Cluster expansion of a lattice gas on the hcp lattice: how to share the energy among clusters

The infinite hcp lattice consists of the integer points (x, y, z) with x − y ≡ 0 mod 3 for even z and x − y ≡ 1 mod 3 for odd z, with metric R² = x² + xy + y² + 2z². Each site has an occupation n = 0 or 1, and H = Σ V nᵢnⱼ + Σ W nᵢnⱼnₖ + Σ Y nᵢnⱼnₖnₗ − Σ μ nᵢ, counting each pair once, with couplings labelled by symmetry class. W acts on every image of the equilateral triangle (0,0,0), (1,1,0), (−1,2,0) (1 per site). Y acts on every image of the regular tetrahedron (2,−1,0), (0,0,0), (1,1,0), (1,0,1) (2 per site).

class | R² | example | pairs per site
1 | 3 | (0,0,0) to (1,1,0), Δz = 0 | 3
1′ | 3 | (0,0,0) to (1,0,1), Δz = ±1 | 3

Bound the ground-state energy per site, E₀, for (V₁, V₁′, W, Y, μ) = (4, 1, −2, −1, 2), (3, 1, 1, −1, 10) and (8, −3, 2, 2, 18).

With spatial averages θ = ⟨n⟩, P = ⟨nᵢnⱼ⟩, T = ⟨nᵢnⱼnₖ⟩ and U = ⟨nᵢnⱼnₖnₗ⟩, the energy per site is E = 3V₁P₁ + 3V₁′P₁′ + WT + 2YU − μθ. If a cluster's energy ε averages to E over its symmetry images, then E₀ ≥ min ε. Equal shares divide each coefficient by the number of such terms in the cluster. Optimized shares, from a linear program, move weight between terms that are congruent under the lattice's symmetries. Consistent marginals also allow differences of congruent products that are not in H, which average to zero too. Every bound is checked exactly on all states. The clusters need not be nested, and a site's letter also stands for its value.

sites | cluster | terms in θ, P₁, P₁′, T, U | states up to symmetry
8 | a (1,0,−1), b (1,−2,0), c (2,−1,0), d (0,0,0), e (3,0,0), f (1,1,0), g (−1,2,0), k (1,0,1) | 8, 9, 6, 3, 2 | 60
10 | a (2,−1,0), b (0,0,0), c (3,0,0), d (1,1,0), e (−1,2,0), f (2,2,0), g (0,3,0), k (1,0,1), l (2,1,1), m (0,2,1) | 10, 15, 9, 3, 4 | 208
12 | a (1,0,−1), b (−1,1,−1), c (0,2,−1), d (2,−1,0), e (0,0,0), f (−2,1,0), g (1,1,0), k (−1,2,0), l (0,3,0), m (1,0,1), o (−1,1,1), p (0,2,1) | 12, 15, 18, 3, 6 | 484

For (4, 1, −2, −1, 2), take particles only at (0,0,0), (0,2,1), with periods (0,0,2), (2,2,0), (−2,4,0) (8-site cell, D0₁₉ order). Its moments (θ, P₁, P₁′, T, U) are (1/4, 0, 0, 0, 0), so E₀ ≤ −1/2. The table gives a lowest state of each cluster under equal shares, and its lower bounds. Gaps, in brackets, are relative to the ordering energy (a uniformly random configuration’s energy minus this one’s), 19/8 + 1/2 = 23/8. Consistent marginals gain nothing over optimized shares on these clusters.

sites | lowest state | equal | optimized
8 | 11001011 | −5/4 (26%) | −1/2
10 | 0000110100 | −3/5 (3.5%) | −1/2
12 | 001101000001 | −2/3 (5.8%) | −1/2

So E₀ = −1/2. On 8 sites equal shares pick 11001011, which, averaged over the cluster's symmetries, gives ⟨c⟩ = 0 but ⟨a⟩ = 1, although these are congruent.

For (3, 1, 1, −1, 10), take particles only where x + y ≡ 0 mod 2 (4-site cell, B19 order). Its moments are (1/2, 1/6, 1/6, 0, 0), so E₀ ≤ −3. Gaps, in brackets, are relative to the ordering energy, −2 + 3 = 1. Consistent marginals gain nothing over optimized shares on these clusters.

sites | lowest state | equal | optimized
8 | 11001011 | −25/4 (325%) | −3
10 | 0110001011 | −56/15 (73%) | −3
12 | 011101001011 | −119/30 (97%) | −3

So E₀ = −3.

For (8, −3, 2, 2, 18), take particles only where x + y + z ≡ 0 mod 2 (4-site cell, space group Pmmn). Its moments are (1/2, 1/6, 1/3, 0, 0), so E₀ ≤ −8. Gaps, in brackets, are relative to the ordering energy, −19/4 + 8 = 13/4. Consistent marginals gain nothing over optimized shares on these clusters.

sites | lowest state | equal | optimized
8 | 10010101 | −37/3 (133%) | −8
10 | 0110001011 | −47/5 (43%) | −8
12 | 011101011011 | −48/5 (49%) | −8

So E₀ = −8.

The linear programs for the two largest clusters took 0.09 s on 10 sites and 0.2 s on 12 sites.